Ground-state conditions on ⟨X⟩ for the transverse-field Ising ferromagnet on a modulated square lattice, J = (−0.2, −1, −0.5), h = 0.6

Spins 1/2 with Pauli matrices X, Y, Z sit on an infinite square lattice with a periodic pattern of couplings. Its 2D cell has six sites (A1, A2, B, C1, C2, D), and B(−1,0) is B shifted by (−1,0) cells. Each cell's twelve bonds form three symmetry classes:
class 1, J₁ = −0.2: A1–B, A1–B(−1,0), A2–B, A2–B(1,0) (making one-dimensional strands)
class 2, J₂ = −1: A1–C1, A1–C1(−1,0), A2–C2, A2–C2(1,0) (making chains)
class 3, J₃ = −0.5: C1–D(0,−1), C1–D(−1,−1), C2–D, C2–D(−1,0) (making one-dimensional strands)
H = Σ J ZᵢZⱼ − h Σ Xᵢ counts each bond once, with h = 0.6. Bound x(C), the mean of ⟨X⟩ over the C sites, from both sides, for every periodic state that has the least energy per site, e.

Bounds and ranges are rounded outwards (lower ends down, upper ends up). Widths and percentages come from the printed numbers.

Let z₁, z₂, z₃ be the means of ⟨ZZ⟩ over each class and x(A), x(B), x(C), x(D) those of ⟨X⟩ over each letter's sites. Then e = −(2/15)z₁ − (2/3)z₂ − (1/3)z₃ − 0.2 x(A) − 0.1 x(B) − 0.2 x(C) − 0.1 x(D). A ground state is stationary, ⟨[H, O]⟩ = 0 for any local O. It is also stable, ⟨P†[H, P]⟩ ≥ 0, as no local operator P can lower its energy (Bratteli–Kishimoto–Robinson). Both conditions are linear in the state, so they survive averaging over symmetries.

Call C1 site 0 and its neighbours A1, A1(1,0), D(0,−1), D(−1,−1) sites 1 to 4. Then
  [H, Z₀]/2i = 0.6 Y₀
  [H, Y₀]/2i = −0.6 Z₀ + X₀Z₁ + X₀Z₂ + 0.5 X₀Z₃ + 0.5 X₀Z₄
For P = aZ₀ + ibY₀, stability reads a²(0.6 x(C)) + 2ab(0.6) + b²(0.6 x(C) + 2z₂ + z₃) ≥ 0 for all real a and b. So x(C) > 0 and, since |⟨ZZ⟩| ≤ 1, the determinant gives 0.6 x(C)² + 3x(C) ≥ 0.6. That alone proves x(C) ≥ 0.192.
Stationarity of Y₀Z₁, with equivalent strings merged, is
  x(C) + 0.6 ⟨Y₀Y₁⟩ − 0.6 z₂ + ⟨X₀Z₁Z₂⟩ + 0.5 ⟨X₀Z₁Z₃⟩ + 0.5 ⟨X₀Z₁Z₄⟩ = 0.

Any state bounds e from above. These repeat a unit along the given cell vectors, perhaps with commuting or disjoint gates on top, so that interval arithmetic can evaluate them on the infinite lattice.
optimized unit | repeated by | e ≤
six unentangled spins | (1,0) (0,1) | −1.2273
six spins with 12 commuting gates exp(−iθSᶻSᶻ), one a bond, in local axes | (1,0) (0,1) | −1.2277
one 13-site and one 11-site cluster | (4,0) (0,1) | −1.2276
one 13-site and one 11-site cluster joined by five 4-site and one 2-site gate | (4,0) (0,1) | −1.2277

The matrix ⟨P†Q⟩ over any list of operators is positive semidefinite in every state. A ground state averaged over symmetries keeps its energy, so entries can be equated under translations and 4 point operations, and many vanish or coincide by spin symmetries and time reversal. Optimizing over the remaining entries, or moments, is a semidefinite program, whose dual certificate is verified in interval arithmetic. Lists are centred on A1, B, C1 and D, with 1 included, and reach is the sum of an operator's sites' distances from the centre, in bonds. This positivity uses X, Y, Z to reach 3 (75+75+75+75); H's own bond strings to reach 3 (16+16+16+16); other Pauli strings on bonds to reach 1 (32+32+32+32). Stability uses X, Y, Z to reach 1 (15+15+15+15); bond strings to reach 1 (36+36+36+36). The equations come from those short products O of two listed operators whose commutator needs no new moment. Each row minimizes and maximizes x(C), and also e where no trial energy is assumed.
row | constraints | moments | equations | x(C) | width, of the possible 2 | e | seconds for x(C)
1 | positivity, and e at most the unentangled state's | 1067 | 0 | 0.159 to 0.272 | 5.7% | ≥ −1.2289 | 2
2 | positivity, and e at most the best trial state's | 1067 | 0 | 0.167 to 0.264 | 4.9% | ≥ −1.2289 | 2
3 | positivity and stationarity, with no trial state | 1067 | 40 | −1.000 to 1.000 | 100% | −1.2288 to 1.2288 | 2
4 | row 3, and stability for P on one site | 1067 | 40 | 0.203 to 0.829 | 31% | −1.2288 to −0.6207 | 2
5 | row 3, and stability for sums of one-site operators | 1067 | 40 | 0.203 to 0.783 | 29% | −1.2288 to −0.6789 | 2
6 | row 5, with bond strings in those sums | 1305 | 94 | 0.206 to 0.711 | 25% | −1.2286 to −0.7756 | 4
7 | row 6 without stationarity | 1305 | 0 | 0.206 to 0.747 | 27% | −1.2287 to −0.7542 | 4
8 | row 6, and e at most the best trial state's | 1305 | 94 | 0.206 to 0.219 | 0.65% | ≥ −1.2286 | 5
9 | row 8 with longer lists | 3521 | 302 | 0.206 to 0.212 | 0.30% | ≥ −1.2281 | 68

Row 9 takes H's own bond strings to reach 5 (36+36+36+36); other Pauli strings on bonds to reach 3 (128+128+128+128) for positivity and X, Y, Z to reach 2 (39+39+39+39) for stability. The trial energy alone (row 2) leaves a window of 0.097, stability and stationarity alone (row 6) leave 0.505, and together (row 8) they leave 0.013. With no wavefunction at all, the conditions prove e ≤ −0.7756, which is weaker than even the unentangled state.

The rows' certificates aren't printed. Row 9 gives the best lower bound on e, and a trial state the best upper one. So −1.2281 ≤ e ≤ −1.2277. Quantum Monte Carlo on 1056 sites at temperature 1/10 gives an uncertified −1.2277 ± 0.0002.
The result is 0.206 ≤ x(C) ≤ 0.212, from row 9. The unentangled state has 0.203, which is ruled out, and the best trial state has 0.207. Row 8 also bounds other symmetry-averaged means:
mean | proved range
z₁ | 0.747 to 0.764
z₂ | 0.939 to 0.946
z₃ | 0.926 to 0.936
ZZ on A1–A1(1,0) (2 steps apart) | 0.923 to 0.934
ZZ on A1–A2(−1,0) (2 steps apart) | 0.896 to 0.934
ZZ on A1–C2 (3 steps apart) | 0.906 to 0.946

At other fields, row 6 needs no trial state to give:
h | x(C) | e | width of e's range, relative to its lower end
0.2 | 0.066 to 0.642 | −1.1442 to −0.3895 | 66%
0.4 | 0.135 to 0.670 | −1.1762 to −0.5766 | 51%
0.8 | 0.283 to 0.755 | −1.3006 to −0.9681 | 26%
1 | 0.365 to 0.796 | −1.3915 to −1.1568 | 17%
1.4 | 0.551 to 0.860 | −1.6299 to −1.5328 | 6.0%